How a potential on Si polarizes the rest of HSiO⁻

HSiO⁻ lies in the yz plane, with z pointing from Si to O and H on the +y side. It has Si–H = 1.65 Å, Si–O = 1.58 Å and ∠HSiO = 108°. Ĥ is the Coulomb Hamiltonian of 12 electrons (12 more are frozen) in 9 orbitals: 6a′² 7a′² 8a′² 9a′² 2a″² 10a′² of Hartree–Fock (RHF) in aug-cc-pVDZ, and the 3 virtual combinations closest to the STO-3G space. Its rounded integrals define a finite-basis problem, not the continuum one. Energies are in Eh, with totals counted from E(RHF) = −364.372 Eh. The Fock levels are 6a′ −1.004 (83% on O), 7a′ −0.398 (47% on Si), 8a′ −0.280 (57% on O), 9a′ −0.231 (74% on O), 2a″ −0.214 (81% on O), 10a′ −0.088 (58% on Si), 3a″ 0.413 (81% on Si), 11a′ 0.635 (65% on Si) and 12a′ 0.751 (72% on Si). Percentages are uncertified weights of orbitals on atoms and, below, of vectors in excitations i → a of the RHF determinant (only the largest are listed).

ψ is the lowest of 1316 ¹A′ states (in Cs), with energy E₀. Let O_b be the number of valence electrons on atom b, in Löwdin-orthogonalized projections of the valence STO-3G functions. Adding −εO_a to Ĥ, where a is Si, changes ⟨O_b⟩ by εR_b to first order. Bound R_b, first when b is H. Bounds are rounded outwards. Widths are taken from the printed bounds; other table entries, intermediate steps and diagnostics use unrounded values.

As an exception, the self-response's ratio to the uncoupled one comes from the printed numbers. Its range is rounded outwards.

R_b = 2⟨f|K⁻¹|g⟩, where K = Ĥ − E₀, and f and g are the parts of O_aψ and O_bψ orthogonal to ψ. An untimed diagonalization, then verified, supplies ψ and the gap in K ⪰ Δ for each symmetry in which f has a part:
symmetry | states | lowest state | Δ | f consists of | ‖f‖ | ‖g‖ | ⟨f, g⟩
¹A′ | 1315 | 80% 2a″ → 3a″ | 0.333 | 23% 2a″ → 3a″ and 20% 8a′ → 11a′ | 0.9334 | 0.5935 | −0.322

For any x and y, with residuals r = f − Kx and s = g − Ky, J = ⟨f, y⟩ + ⟨x, s⟩ is off by ⟨r|K⁻¹|s⟩. As ‖2K⁻¹ − 1/Δ‖ ≤ 1/Δ, R_b lies in 2J + (⟨r, s⟩ ± ‖r‖‖s‖)/Δ (Barnsley–Robinson). With x = y = 0 this is (−0.3220 ± 0.9334×0.5935)/0.333 ≈ [−2.64, 0.70]. Taking x = f/ω, with f's mean excitation energy ω = 0.849, and y likewise, gives −0.9806 + (−0.008546 ± 0.3887×0.1080)/0.333 ≈ [−1.14, −0.88]. Later rows make J stationary in larger spaces: the span of O_cψ over all atoms c, or excitations of the determinant. Widths are relative to the uncertified R_b = −1.01.
x and y | dimension | ms | 2J | centre shift | ± | R_b | relative width | R_a
x = y = 0 | 0 | 4 | 0 | −0.967 | 1.664 | [−2.64, 0.70] | 331% | [0.00, 5.24]
x ∝ f, y ∝ g | 1 | 7 | −0.981 | −0.026 | 0.126 | [−1.14, −0.88] | 26% | [2.05, 2.96]
span of all O_cψ | 2 | 6 | −0.984 | −0.02 | 0.105 | [−1.11, −0.89] | 22% | [2.11, 2.77]
singles | 11 | 27 | −0.861 | −0.339 | 0.75 | [−1.96, −0.44] | 150% | [1.95, 4.62]
up to doubles | 105 | 24 | −0.896 | −0.339 | 0.533 | [−1.77, −0.70] | 106% | [2.17, 3.81]
up to triples | 395 | 17 | −1.005 | −0.031 | 0.094 | [−1.14, −0.94] | 20% | [2.40, 2.83]
up to quadruples | 890 | 40 | −1.0114 | −0.0046 | 0.0096 | [−1.026, −1.006] | 2.0% | [2.451, 2.484]
up to quintuples | 1215 | 65 | −1.01219 | −0.00077 | 0.00108 | [−1.0141, −1.0118] | 0.23% | [2.4544, 2.4589]

The 2 vectors made from the correlated ψ give an interval 4.9 times narrower than the 105 excitations of the determinant.

For all atoms, beside the uncertified sum over uncoupled RHF orbitals:
b | bonds from Si | ⟨f, g⟩ | uncoupled | x ∝ f, y ∝ g | span of all O_cψ | up to quintuples | first of all the trial spaces to fix the sign
Si | 0 | 0.8712 | 2.574 | [2.05, 2.96] | [2.11, 2.77] | [2.4544, 2.4589] | x ∝ f, y ∝ g
O | 1 | −0.5492 | −1.714 | [−1.86, −1.09] | [−1.76, −1.11] | [−1.4454, −1.4420] | x ∝ f, y ∝ g
H | 1 | −0.3220 | −0.859 | [−1.14, −0.88] | [−1.11, −0.89] | [−1.0141, −1.0118] | x ∝ f, y ∝ g

The signs provably alternate with the number of bonds. By the best bounds on R_a, the self-response is 0.95 to 0.96 times the uncoupled one.